The Hartree–Fock weight in HOC, from energy moments

HOC lies in the yz plane, with z pointing from O to C and H on the +y side. It has O–H = 0.99 Å, O–C = 1.27 Å and ∠HOC = 115°. Ĥ is the Coulomb Hamiltonian of 9 electrons (6 more are frozen) in 8 orbitals: 4a′² 5a′² 1a″² 6a′² 7a′¹ of Hartree–Fock (ROHF) in cc-pVDZ, and the 3 virtual combinations closest to the STO-3G space. Its rounded integrals define a finite-basis problem, not the continuum one. Energies are in mEh, with totals counted from E(ROHF) = −113.203 Eh. The spin-averaged Fock levels are 4a′ −881 (58% on O), 5a′ −686 (82% on O), 1a″ −609 (85% on O), 6a′ −498 (86% on C), 7a′ −73 (92% on C), 2a″ 231 (86% on C), 8a′ 469 (60% on H) and 9a′ 757 (61% on C). Percentages are uncertified weights of orbitals on atoms and, below, of vectors in excitations i → a of the ROHF determinant (only the largest are listed).

ψ is the lowest of 1204 ²A′ states (in Cs), with energy E₀. Bound w = |⟨Φ|ψ⟩|², for the ROHF determinant Φ, from its Lanczos coefficients a_k (diagonal) and b_k, which encode its energy moments, and a sharp floor under the second level. Bounds are rounded outwards. Widths are taken from the printed bounds; other table entries, intermediate steps and diagnostics use unrounded values.

As exceptions, (V/D)², the share of the variance and the share of the slack come from the printed numbers.

The second ²A′ level (93% 6a′ → 7a′), rounded down, is β = 162. A verified Cholesky factorization of Ĥ − β plus a rank-one term proves that only ψ lies below it (this step needs the whole matrix, and is not timed below). So w is Φ's whole weight below 162. These are the heaviest excitations in ψ, each with the norm V and mean energy D of its part of ĤΦ, and the first-order weight (V/D)² (all uncertified):
excitation | coupling V | energy D | (V/D)² | weight in ψ
6a′² → 2a″² | 69 | 645 | 0.011 | 0.0078
1a″² → 2a″² | 92 | 1351 | 0.0046 | 0.0046
1a″ → 2a″ | 10 | 417 | 0.00058 | 0.0044
1a″ 6a′ → 2a″ 9a′ | 102 | 1330 | 0.0059 | 0.0039
4a′ 1a″ → 2a″ 9a′ | 128 | 1934 | 0.0044 | 0.0034

Their V² make up 35% of the variance, b₁² = 339.67². With a₁ = 0, Cantelli's inequality gives w ≥ 162²/(162² + 339.67²) ≈ 0.185. Next, a₂ = 1994.61, so the Ritz values are 997.305 ∓ √(997.305² + 339.67²) = −56.26 and 2050.87. As E₀ is below the first, averaging (Ĥ − 2050.87)² in Φ gives w ≤ (339.67² + 2050.87²)/2107.13² ≈ 0.974 (Gauss). For the other side, the pivots of the Lanczos matrix minus β start from d₁ = −162, with d₂ = 1994.61 − 162 + 339.67²/162 = 2544.8. Closing the chain with a* = β + b₂²/d₂ = 162 + 871.24²/2544.8 = 460.3 makes β an eigenvalue, with the levels −135, 162 and 2427.9 (Gauss–Radau) and the lowest eigenvector (1, −0.3975, 0.5818). No spectrum with these moments has less weight below β (Chebyshev–Markov–Stieltjes), so w ≥ 1/(1 + 0.3975² + 0.5818²) ≈ 0.668.

Repeating this for 10 steps (7 ms to find a_k and b_k), the lowest levels also enclose E₀ (Lehmann, Ritz). The last column uses the uncertified w = 0.94763:
k | a_k | b_k | d_k | a* | E₀ ≥ | E₀ ≤ | w ≥ | w ≤ | width/(1 − w)
1 | 0 | 340 | −162 | −550 | −712.2 | 0 | 0.185 | 1 | 16
2 | 1995 | 871 | 2545 | 460 | −135.1 | −56.2 | 0.668 | 0.974 | 5.8
3 | 3123 | 1784 | 2663 | 1357 | −87.0 | −63.4 | 0.840 | 0.964 | 2.4
4 | 3805 | 1959 | 2447 | 1730 | −75.8 | −66.2 | 0.897 | 0.958 | 1.2
5 | 4445 | 1943 | 2715 | 1553 | −71.3 | −67.5 | 0.926 | 0.954 | 0.53
6 | 3880 | 1909 | 2327 | 1728 | −69.8 | −68.1 | 0.937 | 0.951 | 0.27
7 | 4313 | 2224 | 2586 | 2074 | −69.17 | −68.40 | 0.9423 | 0.9496 | 0.14
8 | 4339 | 1681 | 2265 | 1410 | −68.86 | −68.54 | 0.9452 | 0.9487 | 0.067
9 | 3308 | 1640 | 1898 | 1579 | −68.75 | −68.60 | 0.9464 | 0.9482 | 0.034
10 | 3631 | 1663 | 2052 | 1510 | −68.693 | −68.633 | 0.94710 | 0.94790 | 0.015

At k = 3, 87% of the slack is in the lower bound, whose spectrum puts 0.13 at 162. The true second level has 0.00022, and the heaviest excited levels have 0.0028 at 320 (81% 1a″ → 2a″), 0.0040 at 408 (41% 1a″ → 2a″) and 0.0052 at 585 (80% 6a′² → 2a″²), uncertified. Lowering β to 47 or −23 would leave w ≥ 0.616 or 0.176. Knowing E₀ = −68.66 would give Eckart's w ≥ 162/230.66 ≈ 0.702, and Gordon's w ≤ 1/(1 + (68.66/339.67)²) ≈ 0.961, and then [0.910, 0.954] at k = 2, [0.933, 0.951] at k = 3 and [0.9416, 0.9490] at k = 4.

Varying O–C, with new orbitals each time:
O–C | b₁ | a₂ | b₂ | β | w ≥ (Cantelli) | w at k = 2 | w later | heaviest excitation
1.10 Å | 349 | 2206 | 949 | 175 | 0.200 | [0.685, 0.977] | [0.9499, 0.9542] at k = 8 | 0.70% 6a′² → 2a″²
1.27 Å | 340 | 1995 | 871 | 162 | 0.185 | [0.668, 0.974] | [0.9452, 0.9487] at k = 8 | 0.78% 6a′² → 2a″²
1.50 Å | 330 | 1691 | 801 | 142 | 0.156 | [0.614, 0.966] | [0.9260, 0.9294] at k = 9 | 1.0% 1a″ → 2a″
1.70 Å | 320 | 1462 | 748 | 106 | 0.098 | [0.515, 0.958] | [0.9000, 0.9039] at k = 10 | 1.9% 1a″ → 2a″
2.00 Å | 308 | 1217 | 676 | 9 | 0.0008 | [0.174, 0.947] | [0.8432, 0.8477] at k = 14 | 3.7% 6a′² → 8a′²

So w falls at each step from 1.10 Å to 2.00 Å.